Bottom of the lowest band, from local energies, in a hexagonal lattice with plane group p3

A particle in the infinite continuum has H = −∇² + V, where

V = 0.2 C₁ − 0.3 C₂ − 0.2 C₃ − 0.2 C₄
C₁ = cos x + cos y + cos(x − y)
C₂ = sin x − sin y − sin(x − y)
C₃ = cos(2x − y) + cos(x − 2y) + cos(x + y)
C₄ = sin(2x − y) − sin(x − 2y) − sin(x + y)

The coordinates are the phases bᵢ·r of the cell's reciprocal basis, so ∇² = ∂x² + ∂x∂y + ∂y², with energies in units of ħ²b₁²/2m. Reciprocal vectors G = (h, j) have integer entries, and |G|² = h² + hj + j². Bound the least energy E₀, which is measured from V's mean.

Bounds are rounded outwards (lower ones down, upper ones up). Percentages come from the printed numbers.

Term by term V ≥ −(0.2×3 + 0.3×3 + 0.2×3 + 0.2×3) = −2.7, and subdividing the cell proves V ≥ v = −1.68. To improve on E₀ ≥ −1.68, write H = (∇ + ∇S)†·(∇ + ∇S) + ε, with S real and periodic. Here ε = V + ∇²S − |∇S|² is the local energy of exp(−S). The first term is nonnegative and annihilates exp(−S), so min ε ≤ E₀ ≤ max ε (Barta).

Build S from C₁, C₂, C₃ and C₄. Each symmetrized wave C below has −∇²C = tC, so its coefficient in ∇Cᵢ·∇Cⱼ is that in CᵢCⱼ times (tᵢ + tⱼ − t)/2.

wave | t | size at most
C₁ | 1 | 3
C₂ | 1 | 3
C₃ | 3 | 3
C₄ | 3 | 3
C₅ = cos 2x + cos 2y + cos(2x − 2y) | 4 | 3
C₆ = sin 2x − sin 2y − sin(2x − 2y) | 4 | 3
C₇ = cos(3x − y) + cos(2x − 3y) + cos(x + 2y) | 7 | 3
C₈ = sin(3x − y) − sin(2x − 3y) − sin(x + 2y) | 7 | 3
C₉ = cos(3x − 2y) + cos(2x + y) + cos(x − 3y) | 7 | 3
C₁₀ = sin(3x − 2y) − sin(2x + y) − sin(x − 3y) | 7 | 3
C₁₁ = cos 3x + cos 3y + cos(3x − 3y) | 9 | 3
C₁₂ = cos(4x − 2y) + cos(2x − 4y) + cos(2x + 2y) | 12 | 3
C₁₃ = sin(4x − 2y) − sin(2x − 4y) − sin(2x + 2y) | 12 | 3

C₁² = 3/2 + C₁ + C₃ + (1/2) C₅, so |∇C₁|² = 3/2 + (1/2) C₁ − (1/2) C₃ − (1/2) C₅
C₁C₂ = −C₂ + (1/2) C₆, so ∇C₁·∇C₂ = −(1/2) C₂ − (1/2) C₆
C₁C₃ = C₁ + C₅ + (1/2) C₇ + (1/2) C₉, so ∇C₁·∇C₃ = (3/2) C₁ − (3/4) C₇ − (3/4) C₉
C₁C₄ = (1/2) C₈ + (1/2) C₁₀, so ∇C₁·∇C₄ = −(3/4) C₈ − (3/4) C₁₀
C₂² = 3/2 − C₁ + C₃ − (1/2) C₅, so |∇C₂|² = 3/2 − (1/2) C₁ − (1/2) C₃ + (1/2) C₅
C₂C₃ = C₂ − C₆ + (1/2) C₈ − (1/2) C₁₀, so ∇C₂·∇C₃ = (3/2) C₂ − (3/4) C₈ + (3/4) C₁₀
C₂C₄ = −(1/2) C₇ + (1/2) C₉, so ∇C₂·∇C₄ = (3/4) C₇ − (3/4) C₉
C₃² = 3/2 + C₃ + C₁₁ + (1/2) C₁₂, so |∇C₃|² = 9/2 + (3/2) C₃ − (3/2) C₁₁ − (3/2) C₁₂
C₃C₄ = −C₄ + (1/2) C₁₃, so ∇C₃·∇C₄ = −(3/2) C₄ − (3/2) C₁₃
C₄² = 3/2 − C₃ + C₁₁ − (1/2) C₁₂, so |∇C₄|² = 9/2 − (3/2) C₃ − (3/2) C₁₁ + (3/2) C₁₂

For S = s₁C₁ + s₂C₂ + s₃C₃ + s₄C₄, ε has mean −1.5 s₁² − 1.5 s₂² − 4.5 s₃² − 4.5 s₄², and its terms include C₁ times 0.2 − s₁ − 0.5 s₁² − 3 s₁s₃ + 0.5 s₂², C₂ times −0.3 − s₂ + s₁s₂ − 3 s₂s₃, C₃ times −0.2 − 3 s₃ + 0.5 s₁² + 0.5 s₂² − 1.5 s₃² + 1.5 s₄² and C₄ times −0.2 − 3 s₄ + 3 s₃s₄.

The coefficients 0.2, −0.3, −1/15 and −1/15 would make ∇²S cancel V. Tuned for a term-by-term estimate, S = 0.23 C₁ − 0.23 C₂ − 0.048 C₃ − 0.063 C₄ gives
ε = −0.1869285 + 0.00312 C₁ − 0.15602 C₂ − 0.0006025 C₃ − 0.001928 C₄ − 0.0529 C₆ − 0.038295 C₇ − 0.005175 C₈ + 0.005175 C₉ − 0.038295 C₁₀ + 0.0094095 C₁₁ − 0.0024975 C₁₂ + 0.009072 C₁₃.
The waves add up to at most 0.9675 in size, so E₀ ≥ −1.155.

Tuned for the true minimum, S = 0.2 C₁ − 0.32 C₂ − 0.023 C₃ − 0.036 C₄ gives
ε = −0.2218125 + 0.045 C₁ − 0.06608 C₂ − 0.0586495 C₃ − 0.089516 C₄ − 0.0312 C₅ − 0.064 C₆ − 0.02418 C₇ + 0.00024 C₈ + 0.01038 C₉ − 0.02184 C₁₀ + 0.0027375 C₁₁ − 0.0011505 C₁₂ + 0.002484 C₁₃.
At (π, 3π/2), ε ≈ −0.442, and subdivision proves −0.448 ≤ ε ≤ 0.27 everywhere.

Since min ε is concave in S, it can be maximized numerically, and then proved by subdivision. The listed waves join S in order of their terms' sizes in the last ε above. The shortfall is measured from the upper end of −0.35114 ≤ E₀ ≤ −0.35113, which Ritz's method and a Schur complement give in 457 fully symmetric functions (the ground state is positive, so it has that symmetry).

waves in S | rounded coefficients of C₁, C₂, C₃, C₄ | E₀ ≥ | relative shortfall | time
C₁, C₂, C₃ and C₄ | 0.19, −0.32, −0.024, −0.036 | −0.446 | 27% | 20 ms
+ C₅, C₆ | 0.22, −0.34, −0.021, −0.040 | −0.418 | 19% | 52 ms
+ C₇, C₉, C₁₀ | 0.22, −0.37, −0.025, −0.052 | −0.377 | 7.4% | 68 ms
+ C₈, C₁₁, C₁₂, C₁₃ | 0.24, −0.38, −0.022, −0.058 | −0.3607 | 2.7% | 0.1 s
+ 13 more from the previous row's ε | 0.25, −0.39, −0.021, −0.060 | −0.3533 | 0.62% | 0.3 s

Second-order perturbation theory gives −0.2²×(3/2)/1 − 0.3²×(3/2)/1 − 0.2²×(3/2)/3 − 0.2²×(3/2)/3 ≈ −0.2350, which is provably too high, by about 33% of |E₀|.

Scale V by λ, and compare the first row's bound and relative shortfall with those of the Schur complement on the 5 functions of least t, which lowers λV among the rest to a floor proved afresh for each λ. Barta's bounds use the unrounded coefficients.

λ | E₀ at most | floor of λV | rounded coefficients in S | Barta | Schur
0.25 | −0.0168962 | −0.42 | 0.054, −0.083, −0.015, −0.015 | −0.0301 (78%) | −0.0169023 (0.036%)
1 | −0.35113 | −1.68 | 0.19, −0.32, −0.024, −0.036 | −0.446 (27%) | −0.3609 (2.8%)
4 | −3.639 | −6.72 | 0.58, −0.99, 0.045, −0.077 | −3.685 (1.3%) | −4.78 (31%)
16 | −20.389 | −26.9 | 1.3, −2.1, 0.11, −0.16 | −20.426 (0.18%) | −28.5 (40%)

Barta's bound is the higher only at λ = 4 and 16.